Weighted Anderson clusters for a spin-1 Heisenberg strip with two sites, one triangle and five squares per cell

Each cell n ∈ ℤ has spins aₙ and bₙ of length 1 (ħ = 1), and

H = Σₙ [aₙ·aₙ₊₁ + aₙ·bₙ₊₁ + bₙ·aₙ₊₂ + aₙ·aₙ₊₂ + bₙ·bₙ₊₁].

Bound the ground-state energy per cell, e, by sharing each coupling among its copies in a finite cluster, equally and then optimally.

Gaps come from the printed, rounded bounds.

If the translates of K add up to H, then e is at least K's lowest level. All bounds are verified and rounded outwards. On the consecutive sites a₁, b₁, a₂, b₂, a₃ (written a₁…a₃), equal shares give

K = (1/2) (a₁·a₂ + a₂·a₃) + a₁·b₂ + b₁·a₃ + a₁·a₃ + b₁·b₂.

The lowest sectors of K begin at −5.676 for total spin 0 (6 multiplets), −6.062 for 1 (15), −4.813 for 2 (15) and −2.552 for 3 (10). So e ≥ −6.062.

On a₁…b₃, equal shares give

K = (1/2) (a₁·a₂ + a₂·a₃ + a₁·b₂ + a₂·b₃ + b₁·b₂ + b₂·b₃) + b₁·a₃ + a₁·a₃.

The lowest sectors of K begin at −5.9642 for total spin 0 (15 multiplets), −5.561 for 1 (36), −4.694 for 2 (40) and −3.322 for 3 (29). So e ≥ −5.965.

The lowest multiplet has ⟨a₁·a₂⟩ = −1.08 and ⟨a₂·a₃⟩ = 0.54; ⟨a₁·b₂⟩ = −1.31 and ⟨a₂·b₃⟩ = −1.72; ⟨b₁·b₂⟩ = −1.28 and ⟨b₂·b₃⟩ = −1.16. To first order, moving part of a positive coupling to a copy with a higher mean raises the level. Optimizing and rounding gives

K = 0.3 a₁·a₂ + 0.7 a₂·a₃ + 0.7 a₁·b₂ + 0.3 a₂·b₃ + b₁·a₃ + a₁·a₃ + 0.4 b₁·b₂ + 0.6 b₂·b₃.

The lowest sectors of K begin at −5.601 for total spin 0, −5.627 for 1, −5.303 for 2 and −3.860 for 3. So e ≥ −5.627. This cluster's −5.616 in the table below uses the shares before rounding.

Matrix-product states of bond dimension χ give e ≤ −3.727 (χ = 2), −4.074 (χ = 4), −4.189 (χ = 8), −4.229 (χ = 16), −4.248 (χ = 32) and −4.253 (χ = 48). For 6 of the 9 clusters tried, picked by their results, the table has the lower bound with equal shares, that level's total spin, and the bound with optimized shares. A gap is the distance to −4.253 as a fraction of |e| ≈ 4.253.

cluster | spins | states | equal shares | total spin | gap | optimized | gap | time
a₁…a₃ | 5 | 243 | −6.062 | 1 | 43% | −6.062 | 43% | 0.01 s
a₁…b₃ | 6 | 729 | −5.965 | 0 | 40% | −5.616 | 32% | 0.03 s
a₁…a₄ | 7 | 2187 | −5.717 | 1 | 34% | −5.161 | 21% | 0.08 s
a₁…b₄ | 8 | 6561 | −5.248 | 1 | 23% | −4.902 | 15% | 0.3 s
a₁…a₅ | 9 | 19683 | −4.952 | 1 | 16% | −4.690 | 10% | 0.9 s
b₁…b₅ | 9 | 19683 | −4.933 | 1 | 16% | −4.807 | 13% | 0.8 s

So −4.690 ≤ e ≤ −4.253. The lower bound comes from the row a₁…a₅, whose shares are listed below.

On a₁…a₅, the rounded shares below, listed from left to right, prove e ≥ −4.690. At the optimum, some state of the lowest level gives all copies of a term one mean. The means are uncertified.

term | copies' means at equal shares | new shares | common mean at the optimum | trial state
aₙ·aₙ₊₁ | −1.07, −0.11, −0.11, −1.07 | 0.15, 0.35, 0.35, 0.15 | −0.469 | −0.580
aₙ·bₙ₊₁ | −1.34, −1.15, −1.12 | 0.26, 0.18, 0.56 | −1.217 | −1.206
bₙ·aₙ₊₂ | −1.12, −1.15, −1.34 | 0.56, 0.18, 0.26 | −1.217 | −1.206
aₙ·aₙ₊₂ | −0.69, −1.38, −0.69 | 0.45, 0.1, 0.45 | −0.864 | −0.572
bₙ·bₙ₊₁ | −1.17, −0.75, −1.17 | 0.27, 0.46, 0.27 | −0.923 | −0.689

With coupling J on bₙ·bₙ₊₁, the cluster a₁…b₃ has these rounded best shares. The upper bounds use χ ≤ 16.

J | equal-share bound | shares of aₙ·aₙ₊₁ | aₙ·bₙ₊₁ | bₙ·bₙ₊₁ | e ≥ | e ≤
0.25 | −5.133 | 0.35, 0.65 | 0.8, 0.2 | −0.05, 0.3 | −4.924 | −3.764
0.5 | −5.387 | 0.3, 0.7 | 0.7, 0.3 | 0.1, 0.4 | −5.120 | −3.907
1.5 | −6.598 | 0.3, 0.7 | 0.6, 0.4 | 0.7, 0.8 | −6.217 | −4.598
2 | −7.263 | 0.25, 0.75 | 0.5, 0.5 | 1, 1 | −6.859 | −5.022